The transverse-field Ising model on a strip of 10 edge-sharing triangles, at Γ = 1

With Pauli matrices on 12 sites, H = C − Γ Σ Xᵢ and C = Σ J ZᵢZⱼ over 21 bonds:
J = −1 on the path 1–2–…–12, 1–3, 2–4, 3–5, 4–6, 5–7, 6–8, 7–9, 8–10, 9–11, 10–12
Bound the lowest energy E₀.

Bounds are rounded outwards (lower ones down, upper ones up), and the values g(b) are rounded down before they are summed. Errors come from the printed bounds.

C is least, −21, in 2 configurations, such as all up. So −21 − 12×1 = −33 ≤ E₀ ≤ −21. Give each site half of its bonds' energy, of size at most ½Σ|J|. Xᵢ anticommutes with that, so E₀ ≥ −2×√(1² + 1²) − 2×√(1² + 1.5²) − 8×√(1² + 2²) ≥ −24.323.

No off-diagonal element is positive, so E₀ ≥ min Hψ/ψ over configurations, for any ψ > 0 (Barta). Take ψ = r^(C/2) with r = 0.627. If flipping site i raises C by 2bᵢ, then Hψ/ψ = Σ g(bᵢ) with g(b) = −b/2 − 0.627ᵇ, which is at least −2.155 at b = 4, −1.747 at 3, −1.394 at 2, −1.127 at 1, −1 at 0, −1.095 at −1, −1.544 at −2, −2.557 at −3, −4.471 at −4. The worst configuration at each value of C:
C | configurations | down spins of the worst | Hψ/ψ
−21 | 2 | {} | 8g(4) + 2g(3) + 2g(2) ≥ −23.522
−17 | 4 | {1} | 7g(4) + g(3) + 2g(2) + g(1) + g(−2) ≥ −22.291
−15 | 22 | {2} | 6g(4) + g(3) + 3g(2) + g(0) + g(−3) ≥ −22.416
−13 | 22 | {3} | 5g(4) + g(3) + 3g(2) + g(1) + g(0) + g(−4) ≥ −23.302
−11 | 54 | {1,11} | 5g(4) + 3g(2) + g(1) + g(0) + g(−2) + g(−3) ≥ −21.185
−9 | 134 | {1,4} | 4g(4) + g(3) + 3g(2) + g(0) + g(−1) + g(−2) + g(−4) ≥ −22.659
−7 | 192 | {2,5} | 3g(4) + g(3) + 3g(2) + 3g(0) + g(−3) + g(−4) ≥ −22.422
−5 | 312 | {3,6} | 2g(4) + g(3) + 3g(2) + g(1) + 3g(0) + 2g(−4) ≥ −23.308
−3 | 492 | {1,4,11} | 2g(4) + 4g(2) + 2g(0) + g(−1) + g(−2) + g(−3) + g(−4) ≥ −21.553
−1 | 624 | {1,4,7} | g(4) + g(3) + 3g(2) + 3g(0) + g(−1) + g(−2) + 2g(−4) ≥ −22.665
1 | 726 | {2,5,8} | g(3) + 3g(2) + 5g(0) + g(−3) + 2g(−4) ≥ −22.428
3 | 718 | {3,6,9} | 2g(2) + 2g(1) + 5g(0) + 3g(−4) ≥ −23.455
5 | 510 | {1,4,7,11} | 2g(2) + 5g(0) + g(−1) + g(−2) + g(−3) + 2g(−4) ≥ −21.926
7 | 230 | {1,4,7,10} | g(1) + 6g(0) + g(−1) + g(−2) + 3g(−4) ≥ −23.179
9 | 52 | {1,4,7,10,11} | 4g(0) + 2g(−1) + 4g(−2) + 2g(−4) ≥ −21.308
11 | 2 | {2,3,6,7,10,11} | 2g(−1) + 10g(−2) ≥ −17.63
So Barta's bound is E₀ ≥ −23.522.

The eigenvector certifies −22.83991 ≤ E₀ ≤ −22.83990. It has mean X ≈ 0.31, and weight ≈ 0.73 on the 2 minima of C. Optimized Barta and Rayleigh bounds, with sizes counted after symmetry, and errors from that upper end relative to the 1.8399 that it gains below −21:
  log ψ ∝ C (1 parameter): −23.510 (36%) and −22.181 (36%)
  a weight per bond (11 parameters): −23.269 (23%) and −22.288 (30%)
  + ZᵢZⱼ at distance 2 (20 parameters, 0.2 s): −23.051 (11%) and −22.676 (8.9%)
  + all ZᵢZⱼ (36 parameters, 0.2 s): −22.982 (7.7%) and −22.781 (3.2%)
  + any function of each bᵢ (45 parameters, 0.4 s): −22.877 (2.0%) and −22.820 (1.1%)
Minimizing ⟨H⟩ subject only to ⟨O†O⟩ ≥ 0 needs no enumeration. It gives −23.117 (15%; 114 moments) with O spanned by 1 and single Paulis, −23.117 (15%; 296 moments) with bond ZZ too and −22.8495 (0.52%; 2251 moments, 4 s) with all bond strings.

The two simple lower bounds at other fields, each retuned:
Γ | anticommutation ≥ | r | Barta ≥ | E₀ ≤
0.25 | −21.23 | 0.43 | −21.21 | −21.11
3 | −41.88 | 0.8326 | −40.16 | −38.41
10 | −121.91 | 0.9493 | −121.11 | −120.56